The anatomy of a DQG certificate for propadienone (H₂CCCO) with its H1–C1–C2–C3 dihedral at 125°, (10e, 9o)

The model geometry is planar Cs, with these bond lengths in Å: C1–C2 1.31; C2–C3 1.27; C3–O 1.17; C1–H1 1.08; C1–H2 1.08. Angles: C3–C2–C1 160°, O–C3–C2 169°, H1–C1–C2 121°, H2–C1–C2 123°. Dihedrals: O–C3–C2–C1 180°, C3–C2–C1–H1 180°. From there the two halves turn rigidly about C1–C2, until the dihedral H1–C1–C2–C3 is 125°. H is the Coulomb Hamiltonian of 10 electrons in the 9 natural orbitals of a singlet CASSCF/cc-pVDZ solution, with 9 inner orbitals kept full. This finite model is defined by its integrals in double precision, and its lower bounds say nothing about the continuum.

Orbitals (main atomic weights):
1: σ(C1–C2); C1 2p 37%, C2 2p 29%, C2 2s 19%
2: π(C3–O); O 2p 51%, C3 2p 36%
3: mixed; C2 2p 51%, O 2p 33%
4: π(C2–C3, C3–O); O 2p 45%, C3 2p 35%
5: π(C1–C2); C1 2p 39%, C2 2p 36%
6: π*(C1–C2, C3–O); C1 2p 44%, C3 2p 22%, O 2p 18%
7: π*(C2–C3, C3–O); C3 2p 49%, C2 2p 31%
8: π*(C–C, C–O); C3 2p 38%, C2 2p 32%
9: σ*(C1–C2); C2 2s 32%, C1 2p 25%, C1 2s 23%

The determinant Φ with occupations |222220000⟩ lies at −189.5423 hartree. E is H's lowest singlet eigenvalue, in millihartree (mEh) from there, and −E will be called the correlation energy. Which spin and symmetry blocks of the D, Q and G conditions carry the lower bound, and which squares hold its slack?

Energy bounds are rounded outwards (lower ones down, upper ones up). The gaps and percentages that follow come from the printed numbers, except the channels' shares in Φ and Ψ, which are rounded to add up to 100%.

⟨H⟩ is linear in the one- and two-electron density matrices (the moments), so its minimum under conditions that every state obeys is a lower bound, here certified in interval arithmetic. The minimizing moments are called the optimum. With annihilators a, occupations n = a†a and their total N, ⟨B†B⟩ ≥ 0 for any linear combination B of monomials aa (D), a†a† (Q) or a†a (G). The moments are spin-invariant, and obey the sum rules ⟨X(N − 10)⟩ = ⟨XS_z⟩ = 0 for X = 1 or a†a. So the 10 electrons form 15 singlet and 30 triplet pairs, and the 8 holes 10 and 18. The singlet operators are P(p,q) = (a_p↑a_q↓ + a_q↑a_p↓)/√2, P(p,p) = a_p↑a_p↓ and C(p,q) = (a†_p↑a_q↑ + a†_p↓a_q↓)/√2, and the triplets are represented by R(p,q) = a_p↑a_q↑ and M(p,q) = a†_p↑a_q↓. Each condition thus splits into a singlet and a triplet channel, which are matrices with a row for each operator.

Full CI (5,292 singlet functions) gives a state Ψ with the leading weights |222220000⟩ 0.887, |222202000⟩ 0.028, |220220200⟩ 0.014, |222111010⟩ 0.012, |222022000⟩ 0.0049, |221210110⟩ 0.0049 and occupations 1.984, 1.981, 1.952, 1.948, 1.898, 0.109, 0.066, 0.045, 0.016. Ψ proves E ≤ −137.4 and is numerically exact, so a lower bound's gap to that is its own slack. DQG gives E ≥ −160.7 in 5.7 s, a gap of 23.3 mEh, or 17% of the correlation energy.

The multipliers found write H − L = Σ w B†B, with L the bound and w ≥ 0 in mEh, up to the sum rules and the spin average. So in Φ the squares add up to −L = 160.7 mEh. These are the largest, with the leading terms of each normalized B (all such details are uncertified).
block | terms of B that annihilate Φ | its other terms | w | ⟨B†B⟩ in Φ | product
G singlet | 0.86 C(1,9) + 0.24 C(5,8) + 0.18 C(4,6) + … | 0.10 C(6,5) + 0.09 C(8,5) + 0.08 C(9,1) + 0.07 C(6,4) + 0.07 C(3,3) + … | 1194 | 0.033 | 39.4
G singlet | 0.38 C(9,9) + 0.37 C(3,7) + 0.32 C(6,8) + … | 0.36 C(1,1) − 0.20 C(2,2) − 0.19 C(4,4) + 0.09 C(7,3) + 0.08 C(5,5) + … | 1633 | 0.020 | 32.7
G singlet | 0.54 C(2,7) − 0.50 C(4,8) + 0.40 C(4,6) + … | −0.15 C(1,1) + 0.12 C(7,2) − 0.11 C(8,4) + 0.10 C(6,4) + 0.09 C(2,2) + … | 767 | 0.039 | 29.9
G triplet | 0.89 M(1,9) − 0.17 M(2,9) + 0.15 M(9,9) + … | −0.07 M(9,1) − 0.05 M(6,5) − 0.05 M(7,3) − 0.04 M(8,5) − 0.02 M(8,4) + … | 625 | 0.012 | 7.50
That is 68% of the sum.

In Ψ they add up to the gap, and the bound would be exact if every B annihilated Ψ. These are the largest there.
block | terms of B that annihilate Φ | its other terms | w | ⟨B†B⟩ in Ψ | product
G singlet | 0.38 C(9,9) + 0.37 C(3,7) + 0.32 C(6,8) + … | 0.36 C(1,1) − 0.20 C(2,2) − 0.19 C(4,4) + 0.09 C(7,3) + 0.08 C(5,5) + … | 1633 | 0.0018 | 2.94
G singlet | 0.54 C(2,7) − 0.50 C(4,8) + 0.40 C(4,6) + … | −0.15 C(1,1) + 0.12 C(7,2) − 0.11 C(8,4) + 0.10 C(6,4) + 0.09 C(2,2) + … | 767 | 0.0024 | 1.84
D triplet | 0.86 R(1,9) + 0.38 R(3,7) + 0.25 R(5,8) + … | none above 0.01 | 613 | 0.0024 | 1.47
G triplet | 0.54 M(9,9) + 0.48 M(1,1) + 0.26 M(6,8) + … | 0.03 M(7,3) + 0.03 M(6,5) + 0.02 M(9,1) + 0.01 M(8,5) − 0.01 M(7,2) + … | 350 | 0.0023 | 0.805
That is 30% of the sum.

Each channel's share of those two sums, over all its squares before rounding, and the bound without it:
channel | rows | in Φ | in Ψ | E ≥ without it | factor on the gap
D singlet | 45 | 6% | 5% | −164.1 | ×1.15
D triplet | 36 | < 1% | 6% | −161.9 | ×1.05
Q singlet | 45 | 12% | 8% | −170.2 | ×1.41
Q triplet | 36 | 1% | 7% | −166.1 | ×1.23
G singlet | 81 | 72% | 57% | −1088 | ×40.8
G triplet | 81 | 9% | 17% | −171.8 | ×1.48

Without the G singlet, the optimum violates G, for example on orbitals 3 [mixed], 6 [π*(C1–C2, C3–O)], 7 [π*(C2–C3, C3–O)] and 8 [π*(C–C, C–O)]. Take B₁ = a†₇↑a₃↑, B₂ = a†₆↑a₈↑ and B₃ = a†₆↓a₈↓.
rounded mean of | Ψ | optimum
B₁†B₁ = n₃↑(1−n₇↑) = n₃↑ − n₃↑n₇↑ | 0.966 | 0.602
B₂†B₂ = (1−n₆↑)n₈↑ = n₈↑ − n₆↑n₈↑ | 0.021 | 0.150
B₃†B₃ = (1−n₆↓)n₈↓ = n₈↓ − n₆↓n₈↓ | 0.021 | 0.150
B₁†B₂ = a†₃↑a₇↑a†₆↑a₈↑ = a†₃↑a†₆↑a₈↑a₇↑ | −0.001 | −0.287
B₁†B₃ = a†₃↑a₇↑a†₆↓a₈↓ = a†₃↑a†₆↓a₈↓a₇↑ | −0.001 | −0.292
B₂†B₃ = a†₈↑a₆↑a†₆↓a₈↓ = −a†₆↓a†₈↑a₈↓a₆↑ | 0.009 | −0.045
For B = B₁ + B₂ + B₃, the last column gives ⟨B†B⟩ = 0.602 + 0.150 + 0.150 − 2×0.287 − 2×0.292 − 2×0.045 = −0.346, against 1.022 in Ψ.

Without the G triplet, the optimum violates G, for example on orbitals 3 [mixed] and 7 [π*(C2–C3, C3–O)]. Take B₁ = a†₃↑a₃↓ and B₂ = a†₇↑a₇↓.
rounded mean of | Ψ | optimum
B₁†B₁ = (1−n₃↑)n₃↓ = n₃↓ − n₃↑n₃↓ | 0.008 | 0.008
B₂†B₂ = (1−n₇↑)n₇↓ = n₇↓ − n₇↑n₇↓ | 0.013 | 0.002
B₁†B₂ = a†₃↓a₃↑a†₇↑a₇↓ = a†₃↓a†₇↑a₇↓a₃↑ | −0.006 | −0.014
In the last column the cross term's size exceeds the Cauchy–Schwarz limit √(0.008×0.002) = 0.004. For B = B₁ + B₂, ⟨B†B⟩ = 0.008 + 0.002 − 2×0.014 = −0.018, against 0.009 in Ψ.

Without the Q singlet, the optimum violates Q, for example on orbitals 2 [π(C3–O)], 3 [mixed] and 7 [π*(C2–C3, C3–O)]. Take B₁ = a†₇↑a†₇↓, B₂ = a†₃↑a†₃↓ and B₃ = a†₂↑a†₂↓.
rounded mean of | Ψ | optimum
B₁†B₁ = (1−n₇↑)(1−n₇↓) = 1 − n₇↑ − n₇↓ + n₇↑n₇↓ | 0.954 | 0.953
B₂†B₂ = (1−n₃↑)(1−n₃↓) = 1 − n₃↑ − n₃↓ + n₃↑n₃↓ | 0.016 | 0.017
B₃†B₃ = (1−n₂↑)(1−n₂↓) = 1 − n₂↑ − n₂↓ + n₂↑n₂↓ | 0.003 | 0.004
B₁†B₂ = a₇↓a₇↑a†₃↑a†₃↓ = a†₃↑a†₃↓a₇↓a₇↑ | −0.119 | −0.137
B₁†B₃ = a₇↓a₇↑a†₂↑a†₂↓ = a†₂↑a†₂↓a₇↓a₇↑ | −0.050 | −0.092
B₂†B₃ = a₃↓a₃↑a†₂↑a†₂↓ = a†₂↑a†₂↓a₃↓a₃↑ | 0.006 | −0.010
For B = B₁ + 3B₂ + 3B₃, the last column gives ⟨B†B⟩ = 0.953 + 9×0.017 + 9×0.004 − 6×0.137 − 6×0.092 − 18×0.010 = −0.412, against 0.219 in Ψ.

Without the Q triplet, the optimum violates Q, for example on orbitals 4 [π(C2–C3, C3–O)], 5 [π(C1–C2)], 6 [π*(C1–C2, C3–O)] and 8 [π*(C–C, C–O)]. Take B₁ = a†₄↑a†₈↑ and B₂ = a†₅↑a†₆↑.
rounded mean of | Ψ | optimum
B₁†B₁ = (1−n₄↑)(1−n₈↑) = 1 − n₄↑ − n₈↑ + n₄↑n₈↑ | 0.0159 | 0.0108
B₂†B₂ = (1−n₅↑)(1−n₆↑) = 1 − n₅↑ − n₆↑ + n₅↑n₆↑ | 0.0123 | 0.0033
B₁†B₂ = a₈↑a₄↑a†₅↑a†₆↑ = a†₅↑a†₆↑a₈↑a₄↑ | −0.0108 | −0.0101
In the last column the cross term's size exceeds the Cauchy–Schwarz limit √(0.0108×0.0033) = 0.0060. For B = B₁ + B₂, ⟨B†B⟩ = 0.0108 + 0.0033 − 2×0.0101 = −0.0061, against 0.0066 in Ψ.

Without the D singlet, the optimum violates D, for example on orbitals 3 [mixed], 7 [π*(C2–C3, C3–O)] and 9 [σ*(C1–C2)]. Take B₁ = a₃↓a₃↑, B₂ = a₇↓a₇↑ and B₃ = a₉↓a₉↑.
rounded mean of | Ψ | optimum
B₁†B₁ = n₃↑n₃↓ | 0.968 | 0.939
B₂†B₂ = n₇↑n₇↓ | 0.020 | 0.024
B₃†B₃ = n₉↑n₉↓ | 0.003 | 0.006
B₁†B₂ = a†₃↑a†₃↓a₇↓a₇↑ | −0.119 | −0.132
B₁†B₃ = a†₃↑a†₃↓a₉↓a₉↑ | −0.007 | −0.047
B₂†B₃ = a†₇↑a†₇↓a₉↓a₉↑ | 0.002 | −0.006
For B = B₁ + 4B₂ + 4B₃, the last column gives ⟨B†B⟩ = 0.939 + 16×0.024 + 16×0.006 − 8×0.132 − 8×0.047 − 32×0.006 = −0.205, against 0.392 in Ψ.